Exact dimer ground states of a spin-(½, ½, 1, 1, 1) chain with two dimers and a lone spin per cell

Each cell n ∈ ℤ has spins aₙ, bₙ, cₙ, dₙ and fₙ of lengths ½, ½, 1, 1 and 1 (ħ = 1), in that order. With Tₙ = aₙ + bₙ and Uₙ = cₙ + dₙ,

H = D + λV, D = Σₙ [0.5 Tₙ² + 0.5 Uₙ²], V = Σₙ [fₙ·Tₙ₊₁ + cₙ·Tₙ + 2 dₙ·Tₙ + fₙ·Uₙ].

Singlets on these dimers have energy 0. Bracket the range −λ₋ ≤ λ ≤ λ₊ in which no state is lower.

Bounds are rounded outwards (lower ones down, upper ones up), but values after ≈ are rounded to the nearest. Percentages come from the printed bounds.

If C is a spin, or a sum of spins, outside a dimer of total spin T, and has length at most ℓ, then −r T²/2 ≤ C·T ≤ ℓ T²/2, with r = 1 for ℓ = ½ and ℓ + 1 otherwise, the triplet being the worst case. H ≥ 0 as long as each dimer's term in D pays for its terms in λV.

For λ > 0, the terms of V, grouped by dimer, obey (fₙ₋₁ + cₙ + dₙ)·Tₙ + dₙ·Tₙ ≥ −(4 + 2) Tₙ²/2 and fₙ·Uₙ ≥ −2 Uₙ²/2, so λ₊ ≥ 1/6. H is also the sum of the translates of

0.5 T₂² + 0.5 U₂² + λ[f₁·T₂ + c₂·T₂ + 2 d₂·T₂ + f₂·U₂],

which on f₁…f₂ first turns negative at |λ| = 0.35097 for total spin 0, 0.3624 for 1, 0.5095 for 2 and 0.8717 for 3 (and no sooner for any other), so λ₊ ≥ 0.35.

Any state with ⟨λV⟩ < 0 wins once |λ| > ⟨D⟩/|⟨V⟩|. Trial states that gained little or nothing are left out. As a product state that repeats every two cells, couple a₁ with b₁ to a singlet, so that ⟨a₁·b₁⟩ = −3/4; couple c₁ with d₁ to a singlet, so that ⟨c₁·d₁⟩ = −2; couple f₁ with a₂ to total spin ½, pointing up, so that ⟨f₁·a₂⟩ = −1, ⟨fᶻ₁⟩ = 2/3 and ⟨aᶻ₂⟩ = −1/6; couple b₂ + c₂ (spin 3/2) with d₂ to total spin ½, pointing down, so that ⟨b₂·d₂⟩ = −5/6, ⟨c₂·d₂⟩ = −5/3, ⟨bᶻ₂⟩ = −5/18, ⟨cᶻ₂⟩ = −5/9 and ⟨dᶻ₂⟩ = 1/3; point f₂ up. Per cell this has ⟨D⟩ = 61/108 and ⟨V⟩ = −35/27, so λ₊ ≤ 61/140 ≈ 0.4357. The best state of a finite run, with singlets and unpolarized lone spins elsewhere, gives λ₊ ≤ 0.3949 on f₁…d₂ (total spin 0) and 0.3510 on f₁…f₂ (0). Sharing each term among its copies in a cluster, equally or optimally, gives these lower bounds on λ₊:

best cluster tried of each length | equal shares | optimized | short of 0.351 by | time
f₁…f₂ | 0.3509 | 0.3509 | 0.028% | 0.03 s

So 0.3509 ≤ λ₊ ≤ 0.351. The lower bound comes from the row f₁…f₂, and the upper from the finite run f₁…f₂, by separate certificates that are not printed.

For λ < 0, the terms of −V, grouped by dimer, obey −(fₙ₋₁ + cₙ + dₙ)·Tₙ − dₙ·Tₙ ≥ −(3 + 1) Tₙ²/2 and −fₙ·Uₙ ≥ −Uₙ²/2, so λ₋ ≥ 1/4. H is also the sum of the translates of

0.5 T₂² + 0.5 U₂² + λ[f₁·T₂ + c₂·T₂ + 2 d₂·T₂ + f₂·U₂],

which on f₁…f₂ first turns negative at |λ| = 0.6757 for total spin 2, 0.6132 for 3, 0.5524 for 4 and 0.6667 for 5 (and no sooner for any other), so λ₋ ≥ 0.552.

As a product state that repeats every cell, point a₁, b₁, c₁, d₁, f₁ up. Per cell this has ⟨D⟩ = 4 and ⟨V⟩ = 6, so λ₋ ≤ 2/3. Finite runs give λ₋ ≤ 0.5525 on f₁…f₂ (total spin 4). Clusters give these lower bounds on λ₋:

best cluster tried of each length | equal shares | optimized | short of 0.5525 by | time
f₁…f₂ | 0.5524 | 0.5524 | 0.018% | 0.03 s

So 0.5524 ≤ λ₋ ≤ 0.5525. The lower bound comes from the row f₁…f₂, and the upper from the finite run f₁…f₂, by separate certificates that are not printed.